Rabi-coupled bosons on the diamond lattice at filling 1

Each site of the infinite diamond lattice holds any number of bosons a and b, with n = n_a + n_b. A site has 4 neighbours.
H = −Σ_⟨ij⟩ K_ij + Σ u_i, with K_ij = a_i†a_j + b_i†b_j + h.c. and u = 6n_a(n_a − 1) + 6n_b(n_b − 1) + 6n_a n_b − (a†b + b†a).
Bound e, the lowest energy per site at mean density ⟨n⟩ = 1.

Bounds and percentage ranges are rounded outwards (lower ends down, upper ends up). Gaps and other percentages come from the printed numbers.

Anderson's bound writes H as a sum of overlapping cluster Hamiltonians h, each at least its lowest level. Single bonds need no chemical potential here. Each h conserves N = Σ n, so small N can be diagonalized (levels at or near the minimum are rounded down, to certified floors). For the tail of large N, h is bounded by a sum of one-site floors, since ±K_ij ≤ n_i + n_j, and minimizing over the composition, with a†b + b†a ≤ n, gives u ≥ (9/2)n² − 7n.
A bond has h = −K₁₂ + ¼(u₁ + u₂). On |b, b⟩, |a, b⟩, |a, a⟩, |b², 0⟩, |ab, 0⟩, |a², 0⟩ (symmetrized) it is [0, −¼√2, 0, −2, 0, 0; −¼√2, 0, −¼√2, 0, −2, 0; 0, −¼√2, 0, 0, 0, −2; −2, 0, 0, 3, −¼√2, 0; 0, −2, 0, −¼√2, 3/2, −¼√2; 0, 0, −2, 0, −¼√2, 3]. For N = 0…4 the lowest levels are 0, −1.25, −1.7252, −1.163, 0.407. For whole n the floor is 1.125n² − 2.75n ≥ 3n − 7.125 on each end, so h ≥ 3N − 14.25, which is at least 0.75 from N = 5 on. So e ≥ 2 × (−1.7252) ≥ −3.451.

For the star of bonds around a site, let h be 0.6u − 0.46n at the centre, plus the mean of 0.4u + 0.41n − 2K over its 4 neighbours. For N = 0…8 the lowest levels are 0, −1.661, −2.271, −2.648, −2.84, −2.8433, −2.63, −2.209, −1.589, and none is below −0.764 from there to N = 11. For whole n the floor is 2.7n² − 6.66n ≥ n − 4.96 on the centre and 0.45n² − 1.0975n ≥ n − 2.395 on each of 4 tips, so h ≥ N − 14.54, which is at least −2.54 from N = 12 on. The stars add up to H with u replaced by u − 0.05n, so e ≥ 0.05 − 2.8433 ≥ −2.794.

Trial states bound e from above. The best Gutzwiller product of one-site states that was found has probabilities P(0), P(1), … ≈ 0.192, 0.626, 0.172, 0.010, <0.001, … with |⟨a⟩| = 0.62 and |⟨b⟩| = 0.62. From its unrounded amplitudes, on-site energy 0.629 and hopping −3.053 give e ≤ −2.424. Products of clusters of 2 sites, holding 1/4 of the bonds, give −2.450. Those of 3 sites, holding 1/3 of the bonds, give −2.459.

In the table, a cluster's bonds first have equal weights within a class, each with its share of its ends. Then each u, n and bond gets its own weight. The chemical potential is optimized for every entry. Sectors up to the listed N are certified one by one, on symmetric states, which hold the lowest level by Perron–Frobenius. Gaps from the reweighted bounds to −2.459 are relative to T = 3.06, the size of the hopping energy in the cluster product.
clusters | sites | N ≤ | states in the largest sector | e ≥ (equal) | e ≥ (reweighted) | gap | seconds
bonds | 2 | 18 | 670 | −3.451 | −3.451 | 32% | 0.2
pairs of adjacent bonds | 3 | 8 | 671 | −3.095 | −3.070 | 20% | 0.2
stars | 5 | 13 | 28436 | −2.808 | −2.794 | 11% | 4

Once averaged over the lattice's symmetries, a state has the same ⟨n⟩, ⟨u⟩ and ⟨K⟩ throughout each class, and reweighting exploits that. The optimum of the equally weighted stars has these uncertified averages:
part | averages | its best share of the class's u or K
α: 1 site of degree 4 | ⟨n⟩ = 1.00, ⟨u⟩ = 0.54 | 0.60
β: 4 sites of degree 1 | ⟨n⟩ = 1.00, ⟨u⟩ = 0.26 | 0.40
4 bonds α–β | ⟨K⟩ = 1.61 | 1.00
After reweighting, ⟨u⟩ = 0.43 on sites and ⟨K⟩ = 1.61 on bonds. Leaving the weights of n or of u unoptimized gives −2.795 or −2.808. With all weights free, also making equivalent sites agree on every P(n) up to n = 4 gives −2.793. At the reweighted optimum (−2.794) the 5-site cluster has N = 5, and P(n) ≈ 0.173, 0.660, 0.161, 0.006, <0.001, … on a site of degree 4, against 0.190, 0.630, 0.171, 0.009, <0.001, … in the cluster product. Thus −2.793 ≤ e ≤ −2.459, and the Gutzwiller bound is too high by 1.1% to 13% of T.

With the hopping scaled by s, using reweighted pairs of adjacent bonds:
s | e ≥ | Gutzwiller e ≤
1/4 | −1.143 | −1.000
1/2 | −1.592 | −1.149
3/4 | −2.270 | −1.707
5/4 | −3.935 | −3.219
3/2 | −4.838 | −4.060
2 | −6.703 | −5.827
As e is concave in s, the true hopping energy at s = 1 is at least (−6.703 + 2.459)/1 = −4.244 and at most (−2.459 + 1.143)/0.75 < −1.754.